Is there a gap in a qubit chain with the moves 0001 ↔ 0101 and 0010 ↔ 1011?

Each site of an infinite chain has the states |0⟩, |1⟩, and H = Σhᵢ, where hᵢ acts on 4 consecutive sites as P₁ + P₂ + P₃, with orthogonal projectors on
P₁: 3|0001⟩ − 2|0101⟩
P₂: |0010⟩ + 2|1011⟩
P₃: the span of |1010⟩, |1100⟩, |1110⟩
Bound Δ, the infimum of the positive spectrum over all finite defects and domain walls between zero-energy states.

All bounds are rounded outwards (lower ones down, upper ones up). The percentage width comes from the printed bounds, as does the percentage after “at least”, which is rounded down.

Up to period 3, the repeating patterns on which no term acts are 0 and 1.

Upper bounds. H maps a finite defect in such patterns only to other shapes and positions of it, and any positive level among these is at least Δ (z is the Bloch phase per step, tried at ±1). A search of hundreds of defects for low levels gave these examples:
- …111 00111001 000… and …111 001111011 000… form a closed class, which stays in place. On it 5H = [[21,2], [2,24]]. Here the lowest level is 4.
- …111 0011001 000… and …111 00111011 000… form a closed class, which stays in place. On it 5H = [[16,2], [2,24]]. Here the lowest level is (20 − 2√5)/5 ≤ 3.106.
- …111 000… cannot move. On it H = 2.
- …000 1010000010 111… reaches more than 1000 shapes. Keeping 3, 10, 40, 200, 1000 of them, always adding the narrowest neighbour (widths up to 10, 10, 10, 12, 14), and minimizing ⟨H²⟩/⟨H⟩, which ignores zero modes, gives Δ ≤ 2.80, 0.3991, 0.3960, 0.3958, 0.3958, the last at z = −1.

On 5 sites, h₁+h₂ splits the strings on which it acts into connected classes:
00001 00101 10111: [[45,−30,0], [−30,33,26], [0,26,52]]/65, characteristic polynomial x(65x² − 130x + 61), eigenvalues 0, (65 − 2√65)/65, (65 + 2√65)/65
00010 00011 01010 01011: [[58,0,−30,26], [0,45,0,−30], [−30,0,85,0], [26,−30,0,72]]/65, characteristic polynomial 845x⁴ − 3380x³ + 4485x² − 2210x + 324, eigenvalues 0.254, 0.631, 1.37, 1.75
00100 10110 (and 1 more with this spectrum): [[1,2], [2,4]]/5, eigenvalues 0, 1
01100 (and 7 more with this spectrum): 1
10001 10101: [[9,−6], [−6,17]]/13, characteristic polynomial 13x² − 26x + 9, eigenvalues (13 − 2√13)/13, (13 + 2√13)/13
11100: 2

On 7 sites, h₁+h₂+h₃+h₄ has these lowest classes:
the 9 strings connected to 0000001: eigenvalues 0.198, 0.436, 0.589, 0.758, …
the 12 strings connected to 0000010: eigenvalues 0.303, 0.468, 0.555, 0.697, …
0000100 0000110 0010100 0010110 1011100 1011110: [[58,0,−30,26,0,0], [0,45,0,−30,0,0], [−30,0,98,0,26,0], [26,−30,0,85,0,26], [0,0,26,0,182,0], [0,0,0,26,0,117]]/65, eigenvalues 0.290, 0.653, 1.34, 1.68, …
0001001 0001101 0101001 0101101: [[58,0,−30,26], [0,45,0,−30], [−30,0,85,0], [26,−30,0,72]]/65, characteristic polynomial 845x⁴ − 3380x³ + 4485x² − 2210x + 324, eigenvalues 0.254, 0.631, 1.37, 1.75
0010000 1011000 (and 1 more with this spectrum): [[1,2], [2,9]]/5, characteristic polynomial 5x² − 10x + 1, eigenvalues (5 − 2√5)/5, (5 + 2√5)/5
0010010 0011011 1011010 (and 1 more with this spectrum): [[2,2,2], [2,4,0], [2,0,9]]/5, characteristic polynomial (x − 1)(25x² − 50x + 4), eigenvalues (5 − √21)/5, 1, (5 + √21)/5
1000010 1000011 1001010 1001011 1101110 1101111: [[58,0,−30,26,0,0], [0,45,0,−30,0,0], [−30,0,98,0,26,0], [26,−30,0,85,0,26], [0,0,26,0,117,0], [0,0,0,26,0,52]]/65, eigenvalues 0.231, 0.638, 0.763, 1.39, …

Lower bounds. Let εₘ be the least nonzero level of m consecutive terms with open ends. Terms more than 3 apart commute, so their products are ≥ 0, and ‖h‖ ≤ 1. Squaring the block and adding its translates, as Knabe did, then gives Δ ≥ (mεₘ − 3²)/(m − 3), which no length below makes positive. More flexibly, a semidefinite program makes Σᵢⱼhᵢhⱼ/(m − |i − j|) − γΣhᵢ/m + Y⊗1 − 1⊗Y ≥ 0 on the block, where Y acts on the excited states of m − 1 terms, within each class of strings that they connect. Over all translates Y cancels and only distant products are missing, so H² ≥ γH and Δ ≥ γ.
m | largest matrix | εₘ ≥ | in the class of | unknowns in Y | γ | seconds
4 | 12 | 0.0834 | 0010010 | 96 | fails (≈ −0.83) | 0.08
5 | 18 | 0.0834 | 00100100 | 303 | fails (≈ −0.83) | 0.1
6 | 36 | 0.0834 | 001001001 | 921 | fails (≈ −0.83) | 0.5
7 | 54 | 0.0834 | 0100100100 | 2804 | 0.3933 | 12
8 | 108 | 0.0834 | 01001001001 | – | not run | 0.2
9 | 162 | 0.0882 | 010010011001 | – | not run | 0.4

What mattered at m = 7. Each version of that inequality is limited by a worst block state (uncertified), whose products at distance 0, 1, … add up to about the best γ, in units of its energy. With Y = 0 it has ≈0, 25, 25, ≈0, 25, 25, ≈0% of its energy on successive terms (averaged over degenerate states), whereas Y forces equal shares.
version | % of its energy in the leading parts of h | products by distance | γ
Y = 0 | P₂: 70, P₃: 30 | 1.000, ≈0, ≈0, −1.604, ≈0, ≈0, ≈0 | none
no products beyond distance 3 | P₃: 62, P₂: 38 | 1.000, ≈0, ≈0, −0.769 | 0.231
full | P₁: 80, P₂: 17, P₃: 3 | 1.000, −0.422, −0.517, 0.306, 0.006, 0.019, 0.001 | 0.3933

So 0.3933 ≤ Δ ≤ 0.3958, a width of 0.63% of the upper bound. The level ε₉ ≤ 0.0883, with ≈0, ≈0, 45, ≈0, ≈0, 53, <1, 2, ≈0% of its energy on successive terms, lies at least 77% below Δ: the ends put it inside the bulk gap.